Anticommuting sets for the transverse-field Ising model on a strip of three triangles

Each site has a spin ½ with Pauli matrices X, Y, Z, and a string is a product of these. Enclose the lowest eigenvalue E₀ of
  (a) H = −3Z₁Z₂ − 3Z₁Z₃ − 3Z₂Z₃ − 3Z₂Z₄ − 3Z₃Z₄ − 3Z₃Z₅ − 3Z₄Z₅ − 4X₁ − 4X₂ − 4X₃ − 4X₄ − 4X₅
  (b) H = −2Z₁Z₂ − 3Z₁Z₃ − Z₂Z₃ − Z₂Z₄ − Z₃Z₄ − 3Z₃Z₅ − 2Z₄Z₅ − X₁ − 4X₂ − X₃ − 4X₄ − X₅

Bounds are rounded outwards (lower ones down, upper ones up). Percentages come from the rounded numbers as printed.

(a) Giving each term its own lowest eigenvalue, E₀ ≥ −41. These terms anticommute:
  Z₁Z₂ with X₁, X₂
  Z₁Z₃ with X₁, X₃
  Z₂Z₃ with X₂, X₃
  Z₂Z₄ with X₂, X₄
  Z₃Z₄ with X₃, X₄
  Z₃Z₅ with X₃, X₅
  Z₄Z₅ with X₄, X₅
A sum Σ aP of mutually anticommuting strings squares to Σ a², so it is at least −√(Σ a²). Splitting the terms into such groups,
  −4X₁ − 3Z₁Z₂ ≥ −√(16 + 9) = −5
  −4X₂ − 3Z₂Z₃ ≥ −√(16 + 9) = −5
  −4X₃ − 3Z₁Z₃ ≥ −√(16 + 9) = −5
  −4X₄ − 3Z₂Z₄ ≥ −√(16 + 9) = −5
  −4X₅ − 3Z₃Z₅ ≥ −√(16 + 9) = −5
  −3Z₃Z₄ − 3Z₄Z₅ ≥ −6 (term by term)
and E₀ ≥ −31.

Putting a = ⟨P⟩ gives Σ⟨P⟩² ≤ 1 on any such set. These inequalities can be added with weights, even where the sets overlap. The weighted sets
  5 × {Z₁Z₂, X₁}
  2 × {Z₁Z₃, X₁}
  3 × {Z₁Z₃, X₃}
  5 × {Z₂Z₃, X₂}
  2 × {Z₂Z₄, X₂}
  3 × {Z₂Z₄, X₄}
  4 × {Z₃Z₄, X₃}
  1 × {Z₃Z₄, X₄}
  5 × {Z₃Z₅, X₅}
  3 × {Z₄Z₅, X₄}
  2 × {Z₄Z₅, X₅}
add up to 5⟨Z₁Z₂⟩² + 5⟨Z₁Z₃⟩² + 5⟨Z₂Z₃⟩² + 5⟨Z₂Z₄⟩² + 5⟨Z₃Z₄⟩² + 5⟨Z₃Z₅⟩² + 5⟨Z₄Z₅⟩² + 7⟨X₁⟩² + 7⟨X₂⟩² + 7⟨X₃⟩² + 7⟨X₄⟩² + 7⟨X₅⟩² ≤ 35. By Cauchy–Schwarz, with each squared coupling divided by its coefficient in that sum,
  ⟨H⟩² ≤ 35·(9/5 + 9/5 + 9/5 + 9/5 + 9/5 + 9/5 + 9/5 + 16/7 + 16/7 + 16/7 + 16/7 + 16/7) = 841,
so E₀ ≥ −29.

For an upper bound, take these blocks side by side (unnormalized, with Z = 1 on ↑):
  3|↑⟩ + |↓⟩ on site 1, with ⟨X₁⟩ = 3/5, ⟨Z₁⟩ = 4/5
  4|↑⟩ + |↓⟩ on site 2, with ⟨X₂⟩ = 8/17, ⟨Z₂⟩ = 15/17
  5|↑⟩ + |↓⟩ on site 3, with ⟨X₃⟩ = 5/13, ⟨Z₃⟩ = 12/13
  4|↑⟩ + |↓⟩ on site 4, with ⟨X₄⟩ = 8/17, ⟨Z₄⟩ = 15/17
  3|↑⟩ + |↓⟩ on site 5, with ⟨X₅⟩ = 3/5, ⟨Z₅⟩ = 4/5
A term's mean is the product of its parts' means in the blocks. This gives ⟨H⟩ = −3·(4/5)·(15/17) − 3·(4/5)·(12/13) − 3·(15/17)·(12/13) − 3·(15/17)·(15/17) − 3·(12/13)·(15/17) − 3·(12/13)·(4/5) − 3·(15/17)·(4/5) − 4·(3/5) − 4·(8/17) − 4·(5/13) − 4·(8/17) − 4·(3/5) ≤ −25.9917.

Hence −29 ≤ E₀ ≤ −25.9917, a gap of 12% of the trial energy's depth below the spectrum's mean (at 0). Numerically (uncertified) E₀ ≈ −26.5972, so the lower bound has 80% of the slack. In the numerical ground state the sets have Σ⟨P⟩² ≈ 0.90, 0.92, 0.70, 0.88, 0.83, 0.83, 0.81, 0.88, 0.92, 0.76, 0.90. Equality in the bound would need, among other things, ⟨X₃⟩ ≈ 0.69, ⟨X₂⟩ ≈ 0.69 and ⟨X₄⟩ ≈ 0.69, where that state has 0.49, 0.57 and 0.57.

(b) Term by term, E₀ ≥ −24. Grouping the terms,
  −X₁ − 3Z₁Z₃ ≥ −√(1 + 9) = −√10
  −4X₂ − 2Z₁Z₂ ≥ −√(16 + 4) = −2√5
  −X₃ − Z₂Z₃ ≥ −√(1 + 1) = −√2
  −4X₄ − 2Z₄Z₅ ≥ −√(16 + 4) = −2√5
  −X₅ − 3Z₃Z₅ ≥ −√(1 + 9) = −√10
  −Z₂Z₄ − Z₃Z₄ ≥ −2 (term by term)
and E₀ ≥ −2 − √2 − 4√5 − 2√10 ≥ −18.6831.

The weighted sets
  8 × {Z₁Z₂, X₂}
  6 × {Z₁Z₃, X₁}
  3 × {Z₁Z₃, X₃}
  4 × {Z₂Z₃, X₂}
  2 × {Z₂Z₄, X₂}
  2 × {Z₂Z₄, X₄}
  4 × {Z₃Z₄, X₄}
  3 × {Z₃Z₅, X₃}
  6 × {Z₃Z₅, X₅}
  8 × {Z₄Z₅, X₄}
add up to 8⟨Z₁Z₂⟩² + 9⟨Z₁Z₃⟩² + 4⟨Z₂Z₃⟩² + 4⟨Z₂Z₄⟩² + 4⟨Z₃Z₄⟩² + 9⟨Z₃Z₅⟩² + 8⟨Z₄Z₅⟩² + 6⟨X₁⟩² + 14⟨X₂⟩² + 6⟨X₃⟩² + 14⟨X₄⟩² + 6⟨X₅⟩² ≤ 46. By Cauchy–Schwarz,
  ⟨H⟩² ≤ 46·(4/8 + 9/9 + 1/4 + 1/4 + 1/4 + 9/9 + 4/8 + 1/6 + 16/14 + 1/6 + 16/14 + 1/6) = 4209/14,
so E₀ ≥ −17.3391.

For an upper bound, take these blocks side by side:
  |↑↓↓⟩ + |↓↓↑⟩ + 7|↓↓↓⟩ on sites 1, 3 and 5, with ⟨X₁⟩ = ⟨X₅⟩ = 14/51, ⟨Z₁⟩ = ⟨Z₅⟩ = −49/51, ⟨X₃⟩ = 0, ⟨Z₃⟩ = −1, ⟨Z₁Z₃⟩ = ⟨Z₃Z₅⟩ = 49/51
  |↑↑⟩ + 2|↑↓⟩ + 2|↓↑⟩ + 5|↓↓⟩ on sites 2 and 4, with ⟨X₂⟩ = ⟨X₄⟩ = 12/17, ⟨Z₂⟩ = ⟨Z₄⟩ = −12/17, ⟨Z₂Z₄⟩ = 9/17
This gives ⟨H⟩ = −2·(−49/51)·(−12/17) − 3·(49/51) − (−12/17)·(−1) − 9/17 − (−1)·(−12/17) − 3·(49/51) − 2·(−12/17)·(−49/51) − 14/51 − 4·(12/17) − 4·(12/17) − 14/51 ≤ −16.6147.

Hence −17.3391 ≤ E₀ ≤ −16.6147, a gap of 4.4% of the trial energy's depth below the spectrum's mean (at 0). Numerically E₀ ≈ −16.7889, so the lower bound has 76% of the slack. In the ground state the sets have Σ⟨P⟩² ≈ 0.98, 0.98, 0.93, 0.98, 0.78, 0.78, 0.98, 0.93, 0.98, 0.98. Equality in the bound would need, among other things, ⟨X₃⟩ ≈ 0.44, ⟨Z₂Z₄⟩ ≈ 0.66 and ⟨X₁⟩ ≈ 0.44, where that state has 0.19, 0.46 and 0.29.